Barta's bound for the XY model on an 18-site fragment of the kagome lattice

For 18 spins 1/2, H = Σ (−SᵢˣSⱼˣ − SᵢʸSⱼʸ) over 26 bonds: the path 4–5–…–8, the path 11–12–…–15, 1–4, 2–5, 2–6, 3–7, 3–8, 4–9, 5–9, 6–10, 7–10, 9–11, 9–12, 10–13, 10–14, 11–16, 12–17, 13–17, 14–18, 15–18. Bound the lowest energy E with total Sᶻ = 0, and the step from E to the lowest energy with Sᶻ = 1.

Bounds are rounded outwards (lower ones down, upper ones up) unless marked “about”, and the stars' minima are rounded down. Errors and the step's range come from the printed bounds.

Every exchange element is −1/2, though the graph has odd loops, so E ≥ min Hψ/ψ for any ψ > 0 on the 48,620 configurations with 9 spins down. If a counts antiparallel bonds, ψ = 1 has Hψ/ψ = −0.5a. As a is at most 18 and averages 26×2×9×9/(18×17) = 234/17, −9 ≤ E ≤ −6.882.

Take ψ = tᵃ with t = 1.14. Exchanging an antiparallel bond's spins adds −½t^(the change in a) to the diagonal energy. The worst configuration at each a:
a | configurations | down spins of the worst | Hψ/ψ
18 | 2404 | {1,3,5,6,7,11,12,13,15} | −½(12 + 2t⁻¹ + 4t⁻²) ≥ −8.417
17 | 3792 | {2,3,4,7,9,10,12,13,15} | −½(2t + 11 + t⁻¹ + 3t⁻²) ≥ −8.233
16 | 5880 | {1,2,3,7,9,10,11,12,15} | −½(4t² + t + 9 + 2t⁻²) ≥ −8.439
15 | 7728 | {2,3,5,8,9,11,13,14,15} | −½(5t² + 2t + 6 + t⁻¹ + t⁻²) ≥ −8.213
14 | 7706 | {1,3,6,7,9,10,11,12,15} | −½(9t² + t + 4) ≥ −8.419
13 | 7236 | {3,4,5,8,9,12,13,14,15} | −½(t⁴ + t³ + 6t² + t + 4) ≥ −8.055
12 | 5398 | {1,3,7,9…14} | −½(2t⁴ + 6t² + t + 3) ≥ −7.658
11 | 3804 | {1,2,6,7,10,11,14,15,16} | −½(2t⁴ + 2t³ + 5t² + 2) ≥ −7.420
10 | 2432 | {1,2,6,7,10,11,12,13,17} | −½(4t⁴ + 4t² + t + 1) ≥ −7.048
9 | 1212 | {1,2,4,5,6,10,13,14,16} | −½(4t⁴ + t³ + 4t²) ≥ −6.718
8 | 664 | {1,2,4,5,6,10,13,14,17} | −½(4t⁴ + t³ + 3t²) ≥ −6.069
7 | 240 | {1,3,4,7,8,9,11,12,17} | −½(4t⁴ + t³ + 2t²) ≥ −5.419
6 | 102 | {1,3,4,7,8,9,11,12,16} | −½(4t⁴ + t³ + t²) ≥ −4.769
5 | 12 | {2…10} | −½(3t⁴ + t³ + t²) ≥ −3.925
4 | 10 | {1…9} | −½(3t⁴ + t³) ≥ −3.275
So E ≥ −8.439. Raising t worsens the row a = 16, and lowering it a = 18. Numerically, those values of a hold 24% and 27% of the true state's weight.

For comparison, a star of d bonds with Sᶻ = m has its lowest level at −Δ/4 − ½√((d+1)²/4 + (Δ² − 1)m²) if |m| ≤ (d − 1)/2, where Δ = 0 is the zz coupling. Its polarized states, at Δd/4, lie higher. H is half the sum of the stars of 1, 2, 3 and 4 bonds around every site, with the minima −2/4, −½√(1.5² − 1×0.5²), −4/4 and −½√(2.5² − 1×0.5²), so E ≥ ½(−2×0.5 − 6×0.708 − 2×1 − 8×1.225) = −8.524.

The eigenvector certifies −7.65433 ≤ E ≤ −7.65432. Barta's and Rayleigh's bounds, each optimized, with parameters counted after symmetry and errors relative to that upper end:
  tᵃ (1 parameter, 0.1 s): −8.428 (10%) and −7.474 (2.4%)
  a factor per bond (12 parameters, 0.3 s): −8.134 (6.3%) and −7.586 (0.89%)
  + pairs at distance 2 (30 parameters, 1 s): −7.875 (2.9%) and −7.641 (0.17%)
  + all pairs (56 parameters, 2 s): −7.737 (1.1%) and −7.65340 (0.012%)
Rayleigh's best t is about 1.256, and at its unrounded value Barta's bound is about −9.7.

With 8 spins down, such functions give [−7.674, −7.5714]. So by them alone the step lies between −7.674 + 7.6534 = −0.0206 and −7.5714 + 7.737 = 0.1656, which doesn't even show its sign. That sector's eigenvector certifies [−7.57277, −7.57276], and the two eigenvectors narrow the difference to [0.08155, 0.08157].